Free energy of a mixed-spin Heisenberg cluster of six sites

Quantum spins a, b, d of size 1 and c, e, f of size 2 have H = ΣJ S·S′ = −2 (a·b + a·d) + a·e + b·c + b·f + c·d + d·e. With ħ and Boltzmann's constant 1, bound F = −T ln Z at T = 4.

Bounds are rounded outwards (lower ones down, upper ones up), and the gaps between them come from the printed numbers.

There are 3³ × 5³ = 3375 states. With X = S(S + 1) = 2 and 6, the means mₙ of Hⁿ over them are m₁ = 0, m₂ = ΣJ²XX′/3 = (2×4×2² + 5×2×6)/3 = 92/3 and, with one triangle, ade, m₃ = (2/3)ΣΠ(JX) − ΣJ³XX′/6 = (2/3)(−48) − (−4)/6 = −94/3. Exact integer traces give the next ones as 23288/9, −7850, 2920240/9, −5422046/3.

Adding angular momenta, −2 a·(b + d) ≥ −4, a·e ≥ −3, b·(c + f) ≥ −5 and d·(c + e) ≥ −5, so H ≥ −17. Likewise −2 a·(b + d) ≤ 6, e·(a + d) ≤ 4, c·(b + d) ≤ 4 and b·f ≤ 2, so H ≤ 16.

Z/3375 is the mean over the spectrum of φ(x) = exp(−(1/4)x), whose derivatives alternate in sign. A Gauss, Radau or Lobatto rule replaces the spectrum by a few weighted nodes with the same first K moments. It fixes none, one or both of those two ends as nodes, and the others are the roots of an orthogonal polynomial. By Hermite's remainder it overestimates Z if it has a node at −17, and otherwise underestimates it.
K = 2: Radau gives (92/959) φ(−17) + (867/959) φ(92/51) ≈ 6.725 + 0.576, so F ≥ −40.449.
   Radau gives (192/215) φ(−23/12) + (23/215) φ(16) ≈ 1.442 + 0.002, so F ≤ −33.966.
K = 3: Lobatto gives 0.0547342 φ(−17) + 0.88726 φ(1/362) + 0.058002 φ(16) ≈ 3.83716 + 0.88665 + 0.00106, so F ≥ −38.708.
   Gauss, from the roots of 138x² + 141x − 4232, gives 0.45407 φ(−6.0721) + 0.5459 φ(5.050) ≈ 2.0720 + 0.1545, so F ≤ −35.698.
K = 4: Radau, from the roots of 99759x² − 268737x − 2390626, gives 0.0215636 φ(−17) + 0.58290 φ(−3.7303) + 0.3955 φ(6.424) ≈ 1.5117 + 1.4812 + 0.0794, so F ≥ −36.987.
   Radau, from the roots of 50028x² + 225546x − 1199867, gives 0.31715 φ(−7.6454) + 0.6609 φ(3.137) + 0.02197 φ(16) ≈ 2.1446 + 0.3017 + 0.0004, so F ≤ −36.075.
K = 5: Lobatto, from the roots of x² + 0.56632x − 23.973, gives 0.01436 φ(−17) + 0.4540 φ(−5.188) + 0.51906 φ(4.6212) + 0.01255 φ(16) ≈ 1.007 + 1.661 + 0.163 + 0.0002, so F ≥ −36.660.
   Gauss, from the roots of x³ + 2.62851x² − 81.6912x − 49.2744, gives 0.147059 φ(−10.1787) + 0.6236 φ(−0.5944) + 0.2293 φ(8.145) ≈ 1.873 + 0.724 + 0.030, so F ≤ −36.359.
K = 6: Radau, from the roots of x³ − 2.3555x² − 68.265x + 70.162, gives 0.007657 φ(−17) + 0.2483 φ(−7.697) + 0.5833 φ(1.008) + 0.1607 φ(9.045) ≈ 0.537 + 1.701 + 0.453 + 0.017, so F ≥ −36.482.
   Radau, from the roots of x³ + 6.7504x² − 63.108x − 148.13, gives 0.101321 φ(−11.2032) + 0.55744 φ(−2.0373) + 0.3353 φ(6.490) + 0.005903 φ(16) ≈ 1.6675 + 0.9277 + 0.0662 + 0.0001, so F ≤ −36.412.

Twenty traces took 9 s. Gaps are relative to −T ln 3375 − F, which is 3.95 at the last row's midpoint, and K = 11 is skipped.
K | F ≥ | F ≤ | gap
6 | −36.482 | −36.412 | 1.8%
7 | −36.458 | −36.440 | 0.46%
8 | −36.4469 | −36.4436 | 0.084%
9 | −36.44586 | −36.44523 | 0.016%
10 | −36.445467 | −36.445371 | 0.0024%
12 | −36.4454270 | −36.4454248 | 5.6×10⁻⁵%
For the lower bound at K = 6, the bond-by-bond floor −19 gives −36.501, and the floor −16.27 from a certified diagonalization gives −36.475.

The susceptibility has χT = tr M²e^(−H/T)/Z, with M = ΣSᶻ. The same rules bound that trace, on the spectrum weighted by M², and it is divided by the opposite bound on Z. The mean of M² over all states is ΣX/3 = 8, that of M²H is (2/9)ΣJXX′ = 88/9, and higher powers of H give 6092/27, 1664/3, 467596/27, 1038944/27. With K = 12:
T | F ≥ | F ≤ | χT ≥ | χT ≤
16 | −130.963 | −130.962 | 7.355 | 7.356
8 | −66.969 | −66.968 | 6.669 | 6.670
4 | −36.446 | −36.445 | 5.378 | 5.379
2 | −23.461 | −23.458 | 3.950 | 3.959
1 | −18.91 | −18.79 | 3.13 | 4.13